The Jordan–Wigner solution of the transverse-field Ising model on an open chain of four sites

Each site has a spin ½ with Pauli matrices X, Y, Z, and a string is a product of these. Enclose the lowest eigenvalue E₀ of
  (a) H = 2X₁X₂ + X₂X₃ + 2X₃X₄ − 2Z₁ − Z₂ − Z₃ − 2Z₄
  (b) H = X₁X₂ − 2X₂X₃ + X₃X₄ − 3Z₁ − 3Z₂ − 3Z₃ − 3Z₄
  (c) H = −X₁X₂ + 2X₂X₃ − X₃X₄ − Z₁ − 2Z₂ − 2Z₃ − Z₄
  (d) H = −X₁X₂ − X₂X₃ − X₃X₄ − 3Z₁ − 3Z₂ − 3Z₃ − Z₄

Bounds, including intermediate ones, are rounded outwards (lower ones down, upper ones up). Percentages come from the rounded numbers as printed.

(a) Let aⱼ = Z₁⋯Zⱼ₋₁Xⱼ and bⱼ = Z₁⋯Zⱼ₋₁Yⱼ, which all anticommute and square to 1. Then X₁X₂ = ia₂b₁, X₂X₃ = ia₃b₂, X₃X₄ = ia₄b₃, Z₁ = −ia₁b₁, Z₂ = −ia₂b₂, Z₃ = −ia₃b₃, Z₄ = −ia₄b₄. So H = Σ Mⱼₖ iaⱼbₖ. Rotating the a's and the b's separately makes M diagonal, so the levels are Σ ±ε over its singular values ε.

Here M = [[2, 0, 0, 0], [2, 1, 0, 0], [0, 1, 1, 0], [0, 0, 2, 2]] and MMᵀ = [[4, 4, 0, 0], [4, 5, 1, 0], [0, 1, 2, 2], [0, 0, 2, 8]], with characteristic polynomial x⁴ − 19x³ + 105x² − 136x + 16. Its roots x = ε² give
  0.36 < ε < 0.37, where it goes from about 0.097 to −0.70
  1.28 < ε < 1.29, where it goes from about −1.3 to 0.56
  2.89 < ε < 2.9, where it goes from about 0.96 to −0.49
  2.97 < ε < 2.98, where it goes from about −0.087 to 1.7
The lowest level is at least −0.37 − 1.29 − 2.9 − 2.98 = −7.54 and at most −7.500.

So −7.540 ≤ E₀ ≤ −7.500, and the gap 2ε to the next level is at least 0.72. The term-by-term bound, −11, is 46% deeper than this lower bound.

(b) Here M = [[3, 0, 0, 0], [1, 3, 0, 0], [0, −2, 3, 0], [0, 0, 1, 3]] and MMᵀ = [[9, 3, 0, 0], [3, 10, −6, 0], [0, −6, 13, 3], [0, 0, 3, 10]], with characteristic polynomial x⁴ − 42x³ + 603x² − 3478x + 6561. Its roots x = ε² give
  1.92 < ε < 1.93, where it goes from about 15 to −5.8
  2.92 < ε < 2.93, where it goes from about −5.1 to 2.0
  3.32 < ε < 3.33, where it goes from about 2.0 to −7.4
  4.32 < ε < 4.33, where it goes from about −21 to 80
The lowest level is at least −1.93 − 2.93 − 3.33 − 4.33 = −12.52 and at most −12.480.

So −12.520 ≤ E₀ ≤ −12.480, and the gap 2ε to the next level is at least 3.84. The term-by-term bound, −16, is 28% deeper than this lower bound.

(c) Here M = [[1, 0, 0, 0], [−1, 2, 0, 0], [0, 2, 2, 0], [0, 0, −1, 1]] and MMᵀ = [[1, −1, 0, 0], [−1, 5, 4, 0], [0, 4, 8, −2], [0, 0, −2, 2]], with characteristic polynomial x⁴ − 16x³ + 60x² − 64x + 16. Its roots x = ε² give
  0.6 < ε < 0.61, where it goes from about 0.0063 to −0.31
  1.09 < ε < 1.1, where it goes from about −0.18 to 0.20
  1.82 < ε < 1.83, where it goes from about 1.2 to −0.58
  3.33 < ε < 3.34, where it goes from about −12 to 43
The lowest level is at least −0.61 − 1.1 − 1.83 − 3.34 = −6.88 and at most −6.840.

So −6.880 ≤ E₀ ≤ −6.840, and the gap 2ε to the next level is at least 1.2. The term-by-term bound, −10, is 45% deeper than this lower bound.

(d) Here M = [[3, 0, 0, 0], [−1, 3, 0, 0], [0, −1, 3, 0], [0, 0, −1, 1]] and MMᵀ = [[9, −3, 0, 0], [−3, 10, −3, 0], [0, −3, 10, −3], [0, 0, −3, 2]], with characteristic polynomial x⁴ − 31x³ + 311x² − 1082x + 729. Its roots x = ε² give
  0.93 < ε < 0.94, where it goes from about 6.3 to −5.0
  2.4 < ε < 2.41, where it goes from about −8.5 to 0.054
  3.17 < ε < 3.18, where it goes from about 1.0 to −9.4
  3.77 < ε < 3.78, where it goes from about −23 to 13
The lowest level is at least −0.94 − 2.41 − 3.18 − 3.78 = −10.31 and at most −10.270.

So −10.310 ≤ E₀ ≤ −10.270, and the gap 2ε to the next level is at least 1.86. The term-by-term bound, −13, is 26% deeper than this lower bound.